Ground-state bootstrap of a Fermi–Pasta–Ulam–Tsingou chain with fixed ends

On the whole of ℝ³, with ħ = 1, H = ½(p_x² + p_y² + p_z²) + V and
  V = [x² + (y − x)² + (z − y)² + z²] + 0.5[x³ + (y − x)³ + (z − y)³ − z³] + 0.25[x⁴ + (y − x)⁴ + (z − y)⁴ + z⁴].
Bound the ground energy E₀ on both sides.

Bounds, including derived ones, are rounded outwards (lower ones down, upper ones up). Widths, growth factors and percentages come from the printed numbers, and keep two significant digits.

Expanded, V = 0.5x⁴ − x³y + 1.5x²y² − xy³ + 0.5y⁴ − y³z + 1.5y²z² − yz³ + 0.5z⁴ + 1.5x²y − 1.5xy² + 1.5y²z − 1.5yz² + 2x² − 2xy + 2y² − 2yz + 2z². The ground state is invariant under (x, y, z) → (−z, −y, −x). The partial derivatives of V are
  V_x = 2x³ − 3x²y + 3xy² − y³ + 3xy − 1.5y² + 4x − 2y
  V_y = −x³ + 3x²y − 3xy² + 2y³ − 3y²z + 3yz² − z³ + 1.5x² − 3xy + 3yz − 1.5z² − 2x + 4y − 2z
  V_z = −y³ + 3y²z − 3yz² + 2z³ + 1.5y² − 3yz − 2y + 4z
Stationarity, ⟨[H, O]⟩ = 0, gives
  O = xp_x: ⟨p_x²⟩ = 2⟨x⁴⟩ − 3⟨x³y⟩ + 3⟨x²y²⟩ − ⟨xy³⟩ + 3⟨x²y⟩ − 1.5⟨xy²⟩ + 4⟨x²⟩ − 2⟨xy⟩
  O = yp_y: ⟨p_y²⟩ = −⟨x³y⟩ + 3⟨x²y²⟩ − 3⟨xy³⟩ + 2⟨y⁴⟩ − 3⟨y³z⟩ + 3⟨y²z²⟩ − ⟨yz³⟩ + 1.5⟨x²y⟩ − 3⟨xy²⟩ + 3⟨y²z⟩ − 1.5⟨yz²⟩ − 2⟨xy⟩ + 4⟨y²⟩ − 2⟨yz⟩
  O = p_x: 2⟨x³⟩ − 3⟨x²y⟩ + 3⟨xy²⟩ − ⟨y³⟩ + 3⟨xy⟩ − 1.5⟨y²⟩ + 4⟨x⟩ − 2⟨y⟩ = 0
  O = xp_y − yp_x: −⟨x⁴⟩ + ⟨x³y⟩ − ⟨xy³⟩ − 3⟨xy²z⟩ + 3⟨xyz²⟩ − ⟨xz³⟩ + ⟨y⁴⟩ + 1.5⟨x³⟩ − 3⟨x²y⟩ − 3⟨xy²⟩ + 3⟨xyz⟩ − 1.5⟨xz²⟩ + 1.5⟨y³⟩ − 2⟨x²⟩ − 2⟨xz⟩ + 2⟨y²⟩ = 0
  O = yp_z − zp_y: ⟨x³z⟩ − 3⟨x²yz⟩ + 3⟨xy²z⟩ − ⟨y⁴⟩ + ⟨y³z⟩ − ⟨yz³⟩ + ⟨z⁴⟩ − 1.5⟨x²z⟩ + 3⟨xyz⟩ + 1.5⟨y³⟩ − 3⟨y²z⟩ − 3⟨yz²⟩ + 1.5⟨z³⟩ + 2⟨xz⟩ − 2⟨y²⟩ + 2⟨z²⟩ = 0
So E₀ = ⟨ε⟩, with ε = 1.5x⁴ − 3x³y + 4.5x²y² − 3xy³ + 1.5y⁴ − 3y³z + 4.5y²z² − 3yz³ + 1.5z⁴ + 3.75x²y − 3.75xy² + 3.75y²z − 3.75yz² + 4x² − 4xy + 4y² − 4yz + 4z².

Every state has ⟨O†O⟩ ≥ 0, and the ground state also has ⟨O†[H, O]⟩ ≥ 0, as O cannot lower its energy. For O = ∂_x + W, with a polynomial W, these are ⟨P⟩ ≥ 0 and ⟨N⟩ ≥ 0, where
  P = xV_x + W² − W_x, N = ½V_xx − 2WV_x + 0.5|∇W|², and likewise in the other variables.

From below:
  O = ∂_x − 0.1 + 2x − 0.6y − 0.1z + 0.1x² + 0.3xy + 0.1xz − 0.1y²: P₁ = 2.01x⁴ − 2.94x³y + 0.02x³z + 3.07x²y² + 0.06x²yz + 0.01x²z² − 1.06xy³ − 0.02xy²z + 0.01y⁴ + 0.4x³ + 4.08x²y + 0.38x²z − 2.26xy² − 0.18xyz − 0.02xz² + 0.12y³ + 0.02y²z + 7.98x² − 4.46xy − 0.42xz + 0.38y² + 0.12yz + 0.01z² − 0.6x − 0.18y − 0.08z − 1.99
  O = ∂_y − 0.6x + 2y − 0.6z + 0.3x² − 0.5xy + 0.5yz − 0.3z²: P₂ = 0.09x⁴ − 1.3x³y + 3.25x²y² + 0.3x²yz − 0.18x²z² − 3xy³ − 0.5xy²z + 0.3xyz² + 2y⁴ − 3y³z + 3.25y²z² − 1.3yz³ + 0.09z⁴ − 0.36x³ + 3.3x²y − 0.36x²z − 5xy² + 0.36xz² + 5y²z − 3.3yz² + 0.36z³ + 0.36x² − 4.4xy + 0.72xz + 8y² − 4.4yz + 0.36z² + 0.5x − 0.5z − 2
  O = ∂_z + 0.1 − 0.1x − 0.6y + 2z − 0.1xz + 0.1y² − 0.3yz − 0.1z²: P₃ = 0.01x²z² − 0.02xy²z + 0.06xyz² + 0.02xz³ + 0.01y⁴ − 1.06y³z + 3.07y²z² − 2.94yz³ + 2.01z⁴ + 0.02x²z − 0.02xy² + 0.18xyz − 0.38xz² − 0.12y³ + 2.26y²z − 4.08yz² − 0.4z³ + 0.01x² + 0.12xy − 0.42xz + 0.38y² − 4.46yz + 7.98z² + 0.08x + 0.18y + 0.6z − 1.99
  ε − 0.5P₁ − 0.5P₂ − 0.5P₃ = 0.45x⁴ − 0.88x³y − 0.01x³z + 1.34x²y² − 0.18x²yz + 0.08x²z² − 0.97xy³ + 0.27xy²z − 0.18xyz² − 0.01xz³ + 0.49y⁴ − 0.97y³z + 1.34y²z² − 0.88yz³ + 0.45z⁴ − 0.02x³ + 0.06x²y − 0.02x²z − 0.11xy² + 0.02xz² + 0.11y²z − 0.06yz² + 0.02z³ − 0.175x² + 0.37xy + 0.06xz − 0.38y² + 0.37yz − 0.175z² + 0.01x − 0.01z + 2.99
This is 2.91 plus a sum of squares, whose exact Gram matrix has size 10.
Hence E₀ ≥ 2.91.

From above:
  O = ∂_x + 2.6x: N₄ = −10.4x⁴ + 15.6x³y − 15.6x²y² + 5.2xy³ − 15.6x²y + 7.8xy² − 17.8x² + 7.4xy + 1.5y² + 1.5y + 5.38
  O = ∂_y + 2.7y: N₅ = 5.4x³y − 16.2x²y² + 16.2xy³ − 10.8y⁴ + 16.2y³z − 16.2y²z² + 5.4yz³ − 8.1x²y + 16.2xy² − 16.2y²z + 8.1yz² + 1.5x² + 7.8xy − 18.6y² + 7.8yz + 1.5z² − 1.5x + 1.5z + 5.645
  O = ∂_z + 2.6z: N₆ = 5.2y³z − 15.6y²z² + 15.6yz³ − 10.4z⁴ − 7.8y²z + 15.6yz² + 1.5y² + 7.4yz − 17.8z² − 1.5y + 5.38
  −ε − 0.21N₄ − 0.21N₅ − 0.21N₆ − 0.05V_x + 0.05V_z = 0.684x⁴ − 1.41x³y + 2.178x²y² − 1.494xy³ + 0.768y⁴ − 1.494y³z + 2.178y²z² − 1.41yz³ + 0.684z⁴ − 0.1x³ + 1.377x²y − 1.44xy² + 1.44y²z − 1.377yz² + 0.1z³ − 0.577x² + 0.658xy − 0.574y² + 0.658yz − 0.577z² + 0.115x − 0.115z − 3.44505
This is −3.9 plus a sum of squares, whose exact Gram matrix has size 9.
Hence E₀ ≤ 3.9.

Give weight 1 to x, y and z and weight 2 to each momentum. Both conditions, for all O up to a total weight, and stationarity, for products of two such O, form a semidefinite program in the moments. Its least and greatest ⟨H⟩ bound E₀, and its duals are checked exactly. The width between the bounds is relative to the zero-point energy, E₀ − min V ≈ 3.14.

constraints | free moments | lower | upper | width | seconds
⟨V⟩ with position moments only | 18 | −0.0001 | none | — | 0.02
weight 2, without ⟨O†[H, O]⟩ ≥ 0 | 16 | 2.96 | none | — | 0.02
weight 2 (13 operators) | 24 | 2.96 | 3.49 | 0.17 | 0.04
weight 3 (32 operators) | 68 | 3.1420 | 3.1508 | 0.0028 | 0.3
weight 4 (71 operators) | 135 | 3.1433915 | 3.143425 | 1.1×10⁻⁵ | 5
weight 5 (140 operators) | 274 | 3.14339506 | 3.14339508 | 6.4×10⁻⁹ | 44

Trial states give E₀ ≤ 3.356 (Hartree product) and E₀ ≤ 3.14339507 (24 oscillator states a variable). The bootstrap's upper bound passes the first at weight 3.

With constraints left out at weight 3, each bound's distance from the opposite end of the best interval, [3.14339506, 3.14339507], grows by the factor in brackets:

restriction | lower | upper
momenta appear in no product | 3.1361 (×5.2) | 3.41 (×36)
no O above weight 2 mixes variables | 3.091 (×38) | 3.26 (×16)
⟨O†O⟩ only without momenta | 1.85 (×930) | 3.30 (×21)
⟨O†[H, O]⟩ ≥ 0 only to weight 2, stationarity kept | 2.96 (×130) | 3.49 (×47)
no O of weight 3 acts on y | 3.070 (×53) | 3.32 (×24)

The same constraints bound other means. The further columns are uncertified.

mean of | certified at weight 3 | a loose optimum at weight 2, without ⟨O†[H, O]⟩ ≥ 0 | Hartree product state
x | [0.0257, 0.0273] | 0.031 | 0.052
x² | [0.2462, 0.2480] | 0.27 | 0.21
y² | [0.2764, 0.2792] | 0.30 | 0.20
xy | [0.0833, 0.0848] | 0.089 | 0 within 10⁻⁴
xz | [0.0330, 0.0345] | 0.035 | −0.0027
x⁴ | [0.1772, 0.1835] | 0.075 | 0.13
p_x² | [1.1434, 1.1479] | 1.04 | 1.21

The covariance of x and y is in [0.0833, 0.0848], so they are correlated. O = 0.73x + y + 0.73z − 0.07x² − 0.01xy + 0.01yz + 0.07z² − 0.02x³ − 0.02z³ has zero mean, ⟨O[H, O]⟩ ≤ 1.0114 and ⟨O²⟩ ≥ 0.8043, so E₁ − E₀ ≤ 1.258 (diagonalization gives 1.253). A Gaussian with variances 0.21, 0.2 and 0.21, centred at (0.05, 0, −0.05), gives E₀ ≤ 3.359, above the best upper bound by 6.9% of the zero-point energy.